Ground state of 6 logarithmic charges on the interval (−1, 3) beside 3 fixed charges

6 classical unit charges move on the interval (−1, 3), with the pair energy −ln|x − x′|. Each also has the energy U(x) = −2 ln|x + 1| − (1/2) ln|x| − ln|x − 3|, from a charge 2 fixed at −1, a charge 1/2 fixed at 0 and a charge 1 fixed at 3. Find the lowest energy E₀, and how many charges lie on each side of 0.

Bounds, including the cost of any other n, are rounded outwards (lower ones down, upper ones up). Gaps come from the printed bounds.

With the order fixed, and the number n of charges left of 0, every term is convex, so the energy lies above its tangent plane and a stationary point is that sector's minimum. Following Stieltjes, let y = Π(x − x_i). The force on x_i from the other mobile charges is y″/(2y′), and must equal U′ = −2/(x + 1) − (1/2)/x − 1/(x − 3). So (x³ − 2x² − 3x)y″ + (7x² − 12x − 3)y′ vanishes at all 6 zeros of y, and is a multiple of y. The leading power fixes the factor as 72x + λ, with λ still free.

Moving 72xy to the left leaves a tridiagonal eigenvalue problem for λ:
1 ↦ −72x
x ↦ −65x² − 12x − 3
x² ↦ −56x³ − 28x² − 12x
x³ ↦ −45x⁴ − 48x³ − 27x²
x⁴ ↦ −32x⁵ − 72x⁴ − 48x³
x⁵ ↦ −17x⁶ − 100x⁵ − 75x⁴
x⁶ ↦ −132x⁶ − 108x⁵
The leading minors of λ minus this matrix, by the three-term recursion, are
λ
λ² + 12λ − 216
λ³ + 40λ² − 660λ − 6048
λ⁴ + 88λ³ − 252λ² − 55872λ + 36288
λ⁵ + 160λ⁴ + 3924λ³ − 160416λ² − 2560896λ + 15676416
λ⁶ + 260λ⁵ + 17524λ⁴ + 20784λ³ − 17997696λ² − 106320384λ + 1480550400
λ⁷ + 392λ⁶ + 50008λ⁵ + 2040192λ⁴ − 22458672λ³ − 2187492480λ² − 7851935232λ + 166650753024

The last has 7 real roots. Each gives a y with a different n, as isolating its zeros in interval arithmetic shows, so every sector is covered. Σx and E use the unrounded zeros.
λ | Σx | zeros | n | E, at least
−173.407 | −2.436 | −0.852, −0.677, −0.477, −0.282, −0.123, −0.024 | 6 | 21.5285
−121.949 | 0.591 | −0.817, −0.605, −0.374, −0.168, −0.034, 2.59 | 5 | 6.9246
−77.746 | 3.191 | −0.77, −0.51, −0.244, −0.052, 2.051, 2.716 | 4 | −3.1868
−41.056 | 5.35 | −0.704, −0.379, −0.09, 1.494, 2.257, 2.772 | 3 | −9.4968
−12.611 | 7.023 | −0.615, −0.201, 0.955, 1.722, 2.359, 2.802 | 2 | −12.6475
7.067 | 8.18 | −0.5, 0.46, 1.154, 1.835, 2.413, 2.819 | 1 | −13.382337
27.702 | 9.394 | 0.174, 0.686, 1.31, 1.93, 2.46, 2.833 | 0 | −12.0652
Each sector attains its E, so −13.382337 ≤ E₀ ≤ −13.382336, with n = 1. Any other n costs at least 0.73 more. For n = 1, y ≈ x⁶ − 8.180x⁵ + 24.00x⁴ − 28.53x³ + 7.484x² + 7.812x − 3.316.

Cluster bounds, for comparison. Averaging over all subsets of m charges, E is 30/(m(m − 1)) times the mean energy of a subset in the weaker field tU, with t = (m − 1)/5. The same equation gives a subset's minimum. The last column is the gap per pair, relative to the unit coupling.
m | t | best positions | minimum | factor | lower bound | gap
2 | 1/5 | −0.388, 2.589 | −1.47232 | 15 | −22.085 | 58%
3 | 2/5 | −0.441, 1.404, 2.709 | −3.60209 | 5 | −18.011 | 31%
4 | 3/5 | −0.471, 0.879, 1.982, 2.764 | −6.33979 | 5/2 | −15.850 | 16%
5 | 4/5 | −0.489, 0.613, 1.481, 2.257, 2.797 | −9.61422 | 3/2 | −14.422 | 6.9%